Free energy of the spin-½ XY antiferromagnet in a field on the hyperhoneycomb lattice at T = 2

The infinite hyperhoneycomb lattice has sites A, B, C and D in each cell (x,y,z). The bonds are A–B, A–B(0,−1,0), A–D(0,0,−1), B–C, C–D, C–D(−1,0,0) and their translates, where a bare letter means cell 0. Each site has Pauli matrices X, Y, Z, and H is the sum of XᵢXⱼ + YᵢYⱼ over bonds and −Zᵢ over sites. Bound f = −T ln tr e^(−H/T) per site.

Bounds are rounded outwards (lower ones down, upper ones up). Gaps and their scale Δ come from the printed numbers, and Δ is rounded up.

Cover the lattice with copies of a tile of N sites. The product of their Gibbs states gives Nf ≤ −T ln tr e^(−H_tile/T) + ⟨cut bonds⟩ (Gibbs–Bogoliubov). For a lower bound, put bonds related by H's symmetries in one class, and divide each coupling in the tile by the share of its class that the tiles keep. H is then the mean of that tiling's symmetric images, and as f is concave in H, Nf is at least the scaled tile's free energy.

The tile 1 = A, 2 = B, 3 = C, 4 = D has these levels, with Sᶻ = ΣZᵢ/2.
Sᶻ = 0: on ↑↑↓↓, ↑↓↑↓, ↑↓↓↑, ↓↑↑↓, ↓↑↓↑, ↓↓↑↑, [0, 2, 0, 0, 0, 0; 2, 0, 2, 2, 0, 0; 0, 2, 0, 0, 2, 0; 0, 2, 0, 0, 2, 0; 0, 0, 2, 2, 0, 2; 0, 0, 0, 0, 2, 0] gives −2√5, −2, 0 (×2), 2, 2√5
Sᶻ = ±1: on ↑↑↑↓, ↑↑↓↑, ↑↓↑↑, ↓↑↑↑, [0, 2, 0, 0; 2, 0, 2, 0; 0, 2, 0, 2; 0, 0, 2, 0] gives −1 − √5, 1 − √5, −1 + √5, 1 + √5
Sᶻ = ±2: 0
These are without the field, which adds −2 Sᶻ.
The trace is e^(2.62) + e^(2.24) + e^(2) + e^(1.62) + e^(1) + … ≈ 45.64, and the cut bonds average zero, so f ≤ −1.9103. Scaling 1–2, 2–3, 3–4 by 2 makes the trace e^(4.47) + e^(4.24) + 2e^(2.24) + 2e^(2) + e^(0.24) + … ≈ 194.74, so f ≥ −2.6359.

These are the bounds from the most compact tiles found, with times that leave out that search.
N | bonds kept | f ≥ | f ≤ | time
4 | 3 of 6 | −2.6359 | −1.9103 | 0.02 s
8 | 7 of 12 | −2.5046 | −1.9540 | 0.04 s
12 | 12 of 18 | −2.4090 | −1.9988 | 2 s

Now order the sites by z, then y, then x, then letter. Give each a shield, a few earlier sites, and let h be its bonds to earlier sites plus its field. By strong subadditivity, f is at least the mean over sites of ⟨h⟩ − T[S(site and shield) − S(shield)]. Each term alone is at least −T ln λmax(R), where R is e^(−h/T) traced over the site.
A has the earlier neighbours B(0,−1,0), D(0,0,−1), and R has eigenvalues 2.255, 3.291, 3.669, 4.705. Its shield then grows by D(−1,0,0), D(0,1,−1).
B has the earlier neighbour A, and R has eigenvalues 2.731, 2.910. Its shield then grows by D(−1,0,0), D(0,1,−1), D(0,2,−1).
C has the earlier neighbours B, D(−1,0,0), and R has eigenvalues 2.255, 3.291, 3.669, 4.705. Its shield then grows by D(0,−1,0), D(1,1,−1).
D has the earlier neighbour C, and R has eigenvalues 2.731, 2.910. Its shield then grows by D(0,−1,0), D(1,1,−1), B(1,−1,0).
So −(1/2) ln(4.705 × 2.910 × 4.705 × 2.910) gives f ≥ −2.62. The Markov entropy decomposition instead minimizes that mean over density matrices that agree wherever their images under H's symmetries overlap, with shields grown to k sites. Its gap to the best tiling's f ≤ −1.9988 is given relative to Δ = 0.844, the most that the best lower bound lets f lie below −T ln 2.
k | unknown averages | f ≥ | gap/Δ | time
1 | 11 | −2.3641 | 43% | 0.2 s
2 | 25 | −2.3001 | 36% | 0.2 s
3 | 129 | −2.2485 | 30% | 0.6 s
4 | 512 | −2.2299 | 27% | 2 s

These are some uncertified averages in the density matrices that attain those bounds, with a dash where none of them holds the sites.
average | k = 1 | k = 2 | k = 4
⟨XX⟩ on A, B | −0.469 | −0.450 | −0.406
⟨XX⟩ on A, D(0,0,−1) | −0.474 | −0.460 | −0.391
⟨Z⟩ on A | 0.257 | 0.266 | 0.278
⟨XX⟩ on B(0,−1,0), D(0,0,−1) | 0.534 | 0.389 | 0.182
⟨XX⟩ on A, D(−1,0,0) | – | −0.531 | −0.110
⟨XX⟩ on D, D(0,−1,0) | – | 0 | 0.070
⟨XX⟩ on C, D(0,−1,0) | – | 0 | −0.079

With translations as the only lattice symmetry, k = 3 gives −2.2583. For comparison, the high-temperature series −T ln 2 − 2T⁻¹ + (17/6)T⁻³ is no bound. It is set beside the bounds on f here.
T | k = 3 ≥ | tiles ≤ | series
8 | −5.793 | −5.729 | −5.790
4 | −3.250 | −3.124 | −3.228
2 | −2.249 | −1.998 | −2.032
1 | −2.038 | −1.597 | 0.140
1/2 | −2.082 | −1.487 | 18.320